A ground-state bootstrap for a spin-½ chain of period two with XZX, XXX and X terms

Each cell n ∈ ℤ has two spins ½, with Pauli matrices (Xₙ, Yₙ, Zₙ) and (X′ₙ, Y′ₙ, Z′ₙ), and

H = Σₙ [X′ₙZₙ₊₁X′ₙ₊₁ − 0.25 XₙX′ₙXₙ₊₁ − 0.5 Xₙ].

Without a trial state, bound ⟨XₙX′ₙXₙ₊₁⟩ and the energy per cell, e, in every translation-invariant ground state.

Bounds are rounded outwards (lower ones down, upper ones up). Widths and percentages come from the printed bounds.

A ground state is stationary and no local operator A can lower its energy, so ⟨[H, A]⟩ = 0 and ⟨A†[H, A]⟩ ≥ 0. For example,

[H, Xₙ] = 2i(X′ₙ₋₁YₙX′ₙ),
[H, Zₙ] = 2i(0.5Yₙ + 0.25Xₙ₋₁X′ₙ₋₁Yₙ + 0.25YₙX′ₙXₙ₊₁),
[H, X′ₙ] = 0,
[H, Z′ₙ] = 2i(−X′ₙ₋₁ZₙY′ₙ + 0.25XₙY′ₙXₙ₊₁ − Y′ₙZₙ₊₁X′ₙ₊₁).

A semidefinite program over locally translation-invariant density matrices on five spins (ordered 1, 1′, 2, …) gives only ⟨XₙX′ₙXₙ₊₁⟩ ≥ −1. Each line adds one equation, or the real part of one inequality, rescaled and with its strings translated to the origin. It was picked for its gain and brevity, from up to 12 violated ones tried at that step. Its value at the previous optimum and the program's new bound follow.
- A = 2Y₁ + 2iZ₁ − iX′₁: ⟨8X₁ − 4X₁X′₁ + 2Z₁X′₁ + Z₁X₂ + 8X₁X′₁X₂ − 8X′₁Z₂X′₂ + X₁X′₁Z₂X′₂⟩ ≥ 8 (was −8.00), and now ⟨XₙX′ₙXₙ₊₁⟩ ≥ −0.804.
- A = X′₁Y₂: ⟨4X₁X′₁ + 2X′₁Z₂ + X₁Z₂ + X′₁Z₂X′₂X₃⟩ = 0 (was −3.42), and now ⟨XₙX′ₙXₙ₊₁⟩ ≥ −0.463.
- A = X₁Y₂: ⟨X′₁Z₂ + 2X₁Z₂ + 4X₁X′₁X₂X′₂ − 4X′₁Y₂X′₂Y₃ + X₁Z₂X′₂X₃⟩ = 0 (was 3.70), and now ⟨XₙX′ₙXₙ₊₁⟩ ≥ −0.350.
- A = Y₁ + 2iZ₁ − 2iX′₁: ⟨5X₁ − 2X₁X′₁ + 2Z₁X′₁ + 2X′₁X₂ + Z₁X₂ + 5X₁X′₁X₂ − 2X′₁Z₂X′₂ + X₁X′₁Z₂X′₂⟩ ≥ 4 (was 2.07), and now ⟨XₙX′ₙXₙ₊₁⟩ ≥ −0.237.

Starting afresh from ⟨XₙX′ₙXₙ₊₁⟩ ≤ 1:
- A = 2Y′₁Y₂ + 2iY′₁Z₂ + Z′₁X₂: ⟨16X₁ − 8X₁X′₁ − 8X′₁X₂ − 4X′₁Z₂ + 2X₁Z₂ + 9X₁X′₁X₂ − 52X′₁Z₂X′₂ − 16X′₁Z₂Z₃ + 30X′₁Z₂X′₂X₃⟩ ≥ 16 (was 9.00), and now ⟨XₙX′ₙXₙ₊₁⟩ ≤ 0.995.
- A = X′₁Y₂X′₂: ⟨4X₁ + 2X′₁Z₂X′₂ + X₁Z₂X′₂ + X′₁Z₂X₃⟩ = 0 (was −2.70), and now ⟨XₙX′ₙXₙ₊₁⟩ ≤ 0.993.
- A = Y₁Z′₁ + iZ₁Z′₁: ⟨2X₁ − X₁X′₁ + X₁X′₁X₂ − 6X′₁Z₂X′₂ + 4X₁X′₁Z₂X′₂⟩ ≥ 2 (was 1.64), and now ⟨XₙX′ₙXₙ₊₁⟩ ≤ 0.989.
- A = Y₁X′₁: ⟨2Z₁X′₁ + 4X′₁X₂ + Z₁X₂ + X₁X′₁Z₂X′₂⟩ = 0 (was 0.44), and now ⟨XₙX′ₙXₙ₊₁⟩ ≤ 0.982.

Starting afresh from e ≤ 1.197:
- A = Y′₁ + iZ′₁ + Z₁Y′₁: ⟨2X₁ + 8X′₁ + 8Z₁X′₁ + 8X′₁Z₂ − 2X₁X₂ − 8X′₁X′₂ + 3X₁X′₁X₂ − 24X′₁Z₂X′₂ + 8Z₁Z₂X′₂ − 8Z₁X′₁Z₂X′₂⟩ ≥ 0 (was −60.90), and now e ≤ 0.830.
- A = Z′₁ − X₁Z′₁ − 2Z₁Z′₁: ⟨4X₁ − 2Z₁ − X′₁X₂ + 8X′₁X′₂ + 3X₁X′₁X₂ − X₁X′₁Z₂ + Z₁X′₁X₂ − 4X′₁X₂X′₂ − 22X′₁Z₂X′₂ + 4X₁X′₁Z₂X′₂ + 8Z₁X′₁Z₂X′₂⟩ ≥ 0 (was −26.80), and now e ≤ 0.622.
- A = Z′₁ + 2iZ₁Y′₁ + 2Z₁Z′₁: ⟨16X₁ − 16X′₁ + 16X₁X′₁ − 32Z₁X′₁ − 32X′₁Z₂ − 16X′₁X′₂ + 9X₁X′₁X₂ − 72X′₁Z₂X′₂ − 16Z₁Z₂X′₂ + 8X₁X′₁X₂X′₂ − 16Z₁X′₁Z₂X′₂⟩ ≥ 0 (was −124.83), and now e ≤ 0.400.

The state may be averaged over complex conjugation and over the Pauli strings that commute with H, which settles many equations. With the remaining ones that fit the window (for single strings A within it), and the inequalities of all A on k adjacent spins, the bounds are as follows. Widths are those of e, relative to the estimate |e| ≈ 1.19571 from the trial state below.

spins | k | equations | ⟨XₙX′ₙXₙ₊₁⟩ | e | width / |e| | time
4 | 1 | 2 | −0.415 to 1 | −1.202 to −0.209 | 83% | 0.06 s
5 | 2 | 12 | −0.075 to 0.939 | −1.1962 to −0.269 | 78% | 0.2 s
6 | 3 | 28 | 0.4171 to 0.4270 (unconverged) | −1.1968 to −1.1924 (unconverged) | 0.37% | 2 s
7 | 3 | 112 | 0.4209 to 0.4242 (unconverged) | −1.1963 to −1.1929 (unconverged) | 0.28% | 43 s

A matrix-product state of bond dimension 8 has ⟨XₙX′ₙXₙ₊₁⟩ = 0.4229 and proves e ≤ −1.19571. On six spins:

conditions | ⟨XₙX′ₙXₙ₊₁⟩
equations only | −0.755 to 0.755
equations, k = 1 | −0.053 to 0.753
equations, k = 2 | −0.044 to 0.750
equations, k = 3 | 0.4171 to 0.4270 (unconverged)
e ≤ −1.19571 only | 0.399 to 0.454
equations, k = 3, e ≤ −1.19571 | 0.4225 to 0.4268 (unconverged)

Without a trial state, the best bounds are 0.4209 ≤ ⟨XₙX′ₙXₙ₊₁⟩ ≤ 0.4242 and −1.1962 ≤ e ≤ −1.1929. They come from the first table's row for seven spins, except for the lower bound on e, from the first table's row for five spins. The programs' certificates are not printed.